Density-matrix bounds for HSBr as the S–Br bond stretches, (8e, 6o)

The model geometry is Cs, with these bond lengths in Å: S–Br 2.21; S–H 1.35. Angle: H–S–Br 95°. From there S–Br is set to r = 1.9, 2.21, 2.7, 3.2, 3.8, 4.4 and 5.5 Å, the pieces moving rigidly. At each point H is the Coulomb Hamiltonian of 8 electrons in the 6 natural orbitals of a ¹A′ CASSCF/cc-pVDZ solution, with 22 inner orbitals (16 a′, 6 a″) kept full. This finite model is defined by its integrals in double precision, and its lower bounds say nothing about the continuum.

Orbitals at 2.21 Å (Cs labels; main atomic weights):
1 (a″): S 3pπ
2 (a′): on S; S 3s 86%
3 (a′): σ(S–H); S 3p 59%, H 1s 39%
4 (a′): σ(S–Br); Br 4p 52%, S 3p 45%
5 (a′): σ*(S–Br); S 3p 51%, Br 4p 41%
6 (a′): σ*(S–H); H 1s 51%, S 3p 36%

E(r) is H's lowest singlet eigenvalue, in millihartree (mEh) from −2970.489 hartree. The correlation energy will mean its depth below the restricted Hartree–Fock solution of H that is reached from Φ, the closed-shell determinant of these orbitals with most weight in that state. How do the lower bounds hold up along this path, and do MP2 or coupled cluster fall below them?

Energy bounds are rounded outwards (lower ones down, upper ones up), and MP2, CCSD and CCSD(T) energies towards E. The bounds' gaps, and the percentages that follow, come from the printed numbers, and are rounded up where marked ≤.

⟨H⟩ is linear in the one- and two-electron density matrices (the moments), so its minimum under conditions that every state obeys is a lower bound, here certified in interval arithmetic. The minimizing moments are called the optimum. With annihilators a, occupations n = a†a and their total N, ⟨B†B⟩ ≥ 0 for any linear combination B of monomials aa (D), a†a† (Q) or a†a (G). For aaa (T1) or a†aa (T2), the three-electron terms cancel in ⟨B†B + BB†⟩ ≥ 0. The moments are spin-invariant, and obey the sum rules ⟨X(N − 8)⟩ = ⟨XS_z⟩ = 0 for X = 1 or a†a.

Full CI gives the trial state Ψ (¹A′), which is numerically exact, so the gaps below are the lower bounds' own slack.
r | natural occupations | weight of Φ | correlation energy | E ≤
1.9 Å | 2.00 2.00 1.98 1.97 0.03 0.02 | 0.98 | 30.6 | 16.659
2.21 Å | 2.00 2.00 1.97 1.96 0.05 0.03 | 0.96 | 38.7 | −38.938
2.7 Å | 2.00 2.00 1.97 1.83 0.18 0.03 | 0.90 | 61.0 | −19.062
3.2 Å | 2.00 2.00 1.98 1.56 0.44 0.03 | 0.77 | 96.3 | 6.734
3.8 Å | 2.00 2.00 1.98 1.26 0.74 0.03 | 0.62 | 141 | 17.899
4.4 Å | 2.00 2.00 1.98 1.09 0.91 0.03 | 0.54 | 175 | 19.957
5.5 Å | 2.00 2.00 1.98 1.01 0.99 0.03 | 0.50 | 202 | 20.290

Lower bounds, with each gap as a share of the correlation energy:
r | DQ | DQG | DQG+T1 | DQG+T1+T2
1.9 Å | −5.7 (73%) | 15.453 (3.9%) | 15.839 (2.7%) | 16.653 (0.020%)
2.21 Å | −68.3 (76%) | −40.778 (4.8%) | −39.892 (2.5%) | −38.949 (0.028%)
2.7 Å | −48.1 (48%) | −21.43 (3.9%) | −20.164 (1.8%) | −19.081 (0.031%)
3.2 Å | −23.2 (31%) | 4.26 (2.6%) | 5.543 (1.2%) | 6.719 (0.016%)
3.8 Å | −13.5 (22%) | 15.77 (1.5%) | 16.930 (0.69%) | 17.892 (0.0050%)
4.4 Å | −12.0 (18%) | 18.025 (1.1%) | 19.144 (0.46%) | 19.955 (≤ 0.0012%)
5.5 Å | −12.8 (16%) | 18.427 (0.92%) | 19.529 (0.38%) | 20.289 (≤ 0.00050%)
mean seconds | 0.04 | 0.08 | 0.1 | 0.7

Next is the DQG optimum, uncertified. An eigenvalue is the least value of a condition's mean square over B with coefficients of norm 1 (– if above −10⁻⁵).
r | DQG gap | largest difference from Ψ's occupations | T1 eigenvalue | T2 eigenvalue | gap closed by T1
1.9 Å | 1.206 | 0.0020 | −0.0012 | −0.0026 | 32%
2.21 Å | 1.840 | 0.0038 | −0.0022 | −0.0043 | 48%
2.7 Å | 2.368 | 0.0035 | −0.0037 | −0.0070 | 53%
3.2 Å | 2.474 | 0.0062 | −0.0051 | −0.0089 | 52%
3.8 Å | 2.129 | 0.010 | −0.0050 | −0.0088 | 54%
4.4 Å | 1.932 | 0.0078 | −0.0050 | −0.0089 | 58%
5.5 Å | 1.863 | 0.0047 | −0.0050 | −0.0089 | 59%

At 2.21 Å, Ψ has the leading weights |222200⟩ 0.962, |222020⟩ 0.021, |220202⟩ 0.011 (digits are occupations of that point's natural orbitals, in order). The DQG optimum violates T2, for example on orbitals 3 [σ(S–H)], 4 [σ(S–Br)], 5 [σ*(S–Br)] and 6 [σ*(S–H)]. Take B₁ = a†₃↓a₆↑a₄↑ and B₂ = a†₃↓a₅↑a₃↑ (braces are anticommutators).
rounded mean of | Ψ | DQG
{B₁†, B₁} = (1−n₃↓)n₄↑n₆↑ + n₃↓(1−n₄↑)(1−n₆↑) = n₃↓ − n₃↓n₄↑ − n₃↓n₆↑ + n₄↑n₆↑ | 0.0327 | 0.0314
{B₂†, B₂} = n₃↑(1−n₃↓)n₅↑ + (1−n₃↑)n₃↓(1−n₅↑) | 0.0007 | 0.0003
{B₁†, B₂} = [(1−n₃↓) + n₃↓]a†₄↑a†₆↑a₅↑a₃↑ = a†₄↑a†₆↑a₅↑a₃↑ | −0.0037 | −0.0059
In the last column the cross term's size exceeds the Cauchy–Schwarz limit √(0.0314×0.0003) = 0.0031. For B = B₁ + 4B₂, ⟨B†B + BB†⟩ = 0.0314 + 16×0.0003 − 8×0.0059 = −0.0110, against 0.0143 in Ψ. Alone, this 2×2 block gives E ≥ −40.684, closing 5.1% of the gap.

That optimum also violates T1, for example on orbitals 3 [σ(S–H)], 4 [σ(S–Br)], 5 [σ*(S–Br)] and 6 [σ*(S–H)]. Take B₁ = a₅↑a₃↓a₃↑, B₂ = a₆↑a₄↓a₃↑ and B₃ = a₆↑a₄↑a₃↓.
rounded mean of | Ψ | DQG
{B₁†, B₁} = n₃↑n₃↓n₅↑ + (1−n₃↑)(1−n₃↓)(1−n₅↑) = 1 − n₃↑ − n₃↓ − n₅↑ + n₃↑n₃↓ + n₃↑n₅↑ + n₃↓n₅↑ | 0.0346 | 0.0324
{B₂†, B₂} = n₃↑n₄↓n₆↑ + (1−n₃↑)(1−n₄↓)(1−n₆↑) | 0.0010 | 0.0008
{B₃†, B₃} = n₃↓n₄↑n₆↑ + (1−n₃↓)(1−n₄↑)(1−n₆↑) | 0.0014 | 0.0008
{B₁†, B₂} = [n₃↑ + (1−n₃↑)]a†₃↓a†₅↑a₆↑a₄↓ = a†₃↓a†₅↑a₆↑a₄↓ | −0.0017 | −0.0049
{B₁†, B₃} = −[n₃↓ + (1−n₃↓)]a†₃↑a†₅↑a₆↑a₄↑ = −a†₃↑a†₅↑a₆↑a₄↑ | 0.0037 | 0.0059
{B₂†, B₃} = [n₆↑ + (1−n₆↑)]a†₃↑a†₄↓a₄↑a₃↓ = a†₃↑a†₄↓a₄↑a₃↓ | −0.0002 | −0.0001
For B = B₁ + 2B₂ − 3B₃, the last column gives ⟨B†B + BB†⟩ = 0.0324 + 4×0.0008 + 9×0.0008 − 4×0.0049 − 6×0.0059 + 12×0.0001 = −0.0110, against 0.0246 in Ψ. Alone, this 3×3 block gives E ≥ −40.727, closing 2.8% of the gap.

At 3.2 Å, where the DQG gap is largest in mEh, Ψ has the leading weights |222200⟩ 0.768, |222020⟩ 0.216, |220202⟩ 0.0094. The DQG optimum violates T2, for example on orbitals 3 [σ(S–H)], 4 [σ(S–Br)] and 5 [σ*(S–Br)]. Take B₁ = a†₃↓a₄↑a₃↑ and B₂ = a†₃↓a₅↑a₃↑.
rounded mean of | Ψ | DQG
{B₁†, B₁} = n₃↑(1−n₃↓)n₄↑ + (1−n₃↑)n₃↓(1−n₄↑) = n₃↓ − n₃↑n₃↓ + n₃↑n₄↑ − n₃↓n₄↑ | 0.0001 | 0.0003
{B₂†, B₂} = n₃↑(1−n₃↓)n₅↑ + (1−n₃↑)n₃↓(1−n₅↑) | 0.0004 | −0.0001
{B₁†, B₂} = [n₃↑(1−n₃↓) − (1−n₃↑)n₃↓]a†₄↑a₅↑ = (n₃↑ − n₃↓)a†₄↑a₅↑ | 0.0000 | 0.0015
The last column's −0.0001 for B₂ is already impossible, and the cross term makes it worse. For B = B₁ − B₂, ⟨B†B + BB†⟩ = 0.0003 − 0.0001 − 2×0.0015 = −0.0028, against 0.0005 in Ψ. Alone, this 2×2 block gives E ≥ 4.29, closing 1.2% of the gap.

That optimum also violates T1, for example on orbitals 2 [S 3s], 3 [σ(S–H)], 4 [σ(S–Br)], 5 [σ*(S–Br)] and 6 [σ*(S–H)]. Take B₁ = a₄↓a₃↑a₂↑ and B₂ = a₆↓a₅↑a₃↑.
rounded mean of | Ψ | DQG
{B₁†, B₁} = n₂↑n₃↑n₄↓ + (1−n₂↑)(1−n₃↑)(1−n₄↓) = 1 − n₂↑ − n₃↑ − n₄↓ + n₂↑n₃↑ + n₂↑n₄↓ + n₃↑n₄↓ | 0.7695 | 0.7730
{B₂†, B₂} = n₃↑n₅↑n₆↓ + (1−n₃↑)(1−n₅↑)(1−n₆↓) | 0.0013 | 0.0005
{B₁†, B₂} = −[n₃↑ + (1−n₃↑)]a†₂↑a†₄↓a₆↓a₅↑ = −a†₂↑a†₄↓a₆↓a₅↑ | 0.0211 | 0.0276
In the last column the cross term's size exceeds the Cauchy–Schwarz limit √(0.7730×0.0005) = 0.0197. For B = B₁ − 20B₂, ⟨B†B + BB†⟩ = 0.7730 + 400×0.0005 − 40×0.0276 = −0.1310, against 0.4455 in Ψ. Alone, this 2×2 block gives E ≥ 4.28, closing 0.8% of the gap.

At 5.5 Å, Ψ has the leading weights |222200⟩ 0.496, |222020⟩ 0.488, |220202⟩ 0.0060. The DQG optimum violates T2, for example on orbitals 2 [S 3s], 4 [σ(S–Br)], 5 [σ*(S–Br)] and 6 [σ*(S–H)]. Take B₁ = a†₂↑a₆↑a₄↑ and B₂ = a†₆↓a₆↑a₅↓.
rounded mean of | Ψ | DQG
{B₁†, B₁} = (1−n₂↑)n₄↑n₆↑ + n₂↑(1−n₄↑)(1−n₆↑) = n₂↑ − n₂↑n₄↑ − n₂↑n₆↑ + n₄↑n₆↑ | 0.4888 | 0.4895
{B₂†, B₂} = n₅↓n₆↑(1−n₆↓) + (1−n₅↓)(1−n₆↑)n₆↓ | 0.0023 | 0.0002
{B₁†, B₂} = [n₆↑ + (1−n₆↑)]a†₄↑a†₆↓a₅↓a₂↑ = a†₄↑a†₆↓a₅↓a₂↑ | −0.0194 | −0.0270
In the last column the cross term's size exceeds the Cauchy–Schwarz limit √(0.4895×0.0002) = 0.0099. For B = B₁ + 12B₂, ⟨B†B + BB†⟩ = 0.4895 + 144×0.0002 − 24×0.0270 = −0.1297, against 0.3544 in Ψ. Alone, this 2×2 block, the better of two tried, gives E ≥ 18.532, closing 5.6% of the gap.

MP2, CCSD (iterated from the CISD amplitudes) and CCSD(T) are floating-point values for the same H, on the restricted Hartree–Fock solution that Φ relaxes to. A value below a lower bound is marked with the first rung that shows it. Unmarked values lie above E.
r | HOMO–LUMO gap (hartree) | MP2 | CCSD | CCSD(T)
1.9 Å | 0.68 | 26.4 | 16.707 | 16.674
2.21 Å | 0.50 | −25.8 | −38.866 | −38.914
2.7 Å | 0.37 | 5.9 | −18.936 | −19.034
3.2 Å | 0.28 | 50.4 | 6.853 | 6.690 < DQG+T1+T2
3.8 Å | 0.19 | 78.0 | 17.919 | 17.700 < DQG+T1+T2
4.4 Å | 0.14 | 76.3 | 19.893 < DQG+T1+T2 | 19.62 < DQG+T1+T2
5.5 Å | 0.10 | 34.9 | 20.173 < DQG+T1+T2 | 19.88 < DQG+T1+T2
CCSD(T) is below this H's exact energy at 3.2 Å, 3.8 Å, 4.4 Å and 5.5 Å, at 5.5 Å by at least 20.289 − 19.88 = 0.409 mEh (0.20% of the correlation energy). CCSD is below this H's exact energy at 4.4 Å and 5.5 Å, at 5.5 Å by at least 20.289 − 20.173 = 0.116 mEh (0.057% of the correlation energy).

One point's lower bound and another's upper bound enclose E(5.5 Å) − E(2.21 Å), which the trial energies put at 59.228.
conditions | at least | at most | width over that
DQG | 18.427 − (−38.938) = 57.365 | 20.290 − (−40.778) = 61.068 | 6.3%
DQG+T1 | 19.529 − (−38.938) = 58.467 | 20.290 − (−39.892) = 60.182 | 2.9%
DQG+T1+T2 | 20.289 − (−38.938) = 59.227 | 20.290 − (−38.949) = 59.239 | 0.020%
DQG proves that 2.21 Å is the lowest of these points in this orbital space, whereas DQ cannot rule out 2.7 Å.